The ground-state spin of spins 1 on an 11-site fragment of the triangular lattice

All 11 sites have spin s = 1. H = Σ J Sᵢ·Sⱼ over 14 bonds:
J = 2 on 1–3, 3–4, 3–5, 7–9, 9–10, 9–11
J = 1 on 1–4, 2–3, 2–5, 5–6, 6–7, 7–8, 8–9, 10–11
Without diagonalizing, which total spin from 0 to 11 has the least energy E(S)? M is the total Sᶻ.

Bounds are rounded outwards (lower ones down, upper ones up). Differences and the percentage come from the printed bounds.

Lieb–Mattis fails on the loop 1–3–4–1, with its 3 antiferromagnetic bonds. A best collinear state turns 3, 6, 9 down and frustrates 1–4, 2–5, 7–8, 10–11, for an energy −20 + 2×4 = −12 and |M| = 5. Others tie with it at |M| = 1 and 3. A matrix-product state certifies E(1) ≤ −17.522. Any sector with a lower bound above that is out.

Split H − 3M into solvable pieces, whose minima add up to a lower bound. S(A) sums the spins on the sites A, and a ⊗ b → c gives the sizes of two spins and of their sum. M′ is a piece's own M:
  0.5 S₅·S₆ − M′ is least at 1 ⊗ 1 → 1: 0.5×(−1) − 1×1 = −1.5; likewise S₆·S₇
  S₃·S(1,4,5) is least at 1 ⊗ 3 → 2: −4; likewise S₉·S(7,10,11)
  0.5 S₆·S(5,7) − M′ is least at 1 ⊗ 2 → 1: 0.5×(−3) − 1×1 = −2.5
  0.5 S(1,3,4)² − 2M′ is least at spin 1: 0.5×2 − 2×1 = −1; likewise S(9,10,11)²
  0.5 S(2,3,5)² − M′ is least at spin 0: 0.5×0 − 1×0 = 0; likewise S(7,8,9)²
Bonds in several pieces get their full J: 2×1 = 2 on 1–3, 3–5; 2×0.5 = 1 on 5–6 (and bonds equivalent by symmetry). The pieces' fields total 2 on 1, 4, 10, 11; 1 on 2, 8; 2 + 1 = 3 on 3, 9; 3×1 = 3 on 5, 6, 7. The field missing on single spins costs at most 4×1×1 + 2×2×1 = 8. Subtract the squares' s(s+1) terms, 12. The sum is −2×1.5 − 2×4 − 2.5 − 2×1 − 8 − 12 = −35.5, so at M = S, E(S) ≥ −35.5 + 3S. That reaches −17.522 at S ≈ 5.99, and excludes S ≥ 6.

A moment bound minimizes ⟨H⟩ requiring only ⟨O†O⟩ ≥ 0 for spin polynomials O of a given degree (at degree 3, scalars and vectors on connected sites), and that S² acts as S(S+1) in the moments used. Optimality adds two facts about a sector's lowest state: ⟨[H, Sᵢ·Sⱼ×Sₖ]⟩ = 0, and ⟨[O, [H, O]]⟩ ≥ 0 for O = Σ c Sᵢ·Sⱼ. Certified bounds on E(S) (costs are for S = 1), with a dash where one wasn't run:
S | multiplets | degree 1 (21 moments, <0.1 s) ≥ | degree 2 (442, 0.4 s) ≥ | + optimality (442, 0.6 s) ≥ | + degree 3 (1081, 3 s) ≥ | trial ≤
0 | 1585 | −24.545 | −18.092 | −18.054 | −17.674 | −17.456
1 | 4213 | −24.859 | −18.117 | −18.083 | −17.695 | −17.522
2 | 5500 | −24.976 | −18.101 | −18.069 | −17.683 | −17.485
3 | 5313 | −25.001 | −18.020 | −17.977 | −17.626 | −17.516
4 | 4125 | −25.001 | −17.695 | −17.638 | −17.391 | –
5 | 2640 | −24.987 | −16.950 | – | – | –
The spins not listed are already excluded.

Degree 1 removes none; degree 2 removes S = 5; optimality removes none; degree 3 removes S = 4. E(1) is enclosed to 0.173 (0.99% of 17.522). The bounds don't decide among S = 0 to 3. The trial energy for S = 3 is 0.006 above that for 1, and E(3) is enclosed to 0.11.

Uncertified mean ⟨Sᶻᵢ⟩ at M = S = 1 in the last relaxation (trial state in brackets): 0.25 (0.48) on {1,4,10,11}, 0.15 (−0.34) on {2,8}, −0.19 (−0.34) on {3,9}, 0.12 (0.41) on {5,7}, −0.12 (−0.41) on {6}. Over all sites they add up to M, apart from rounding.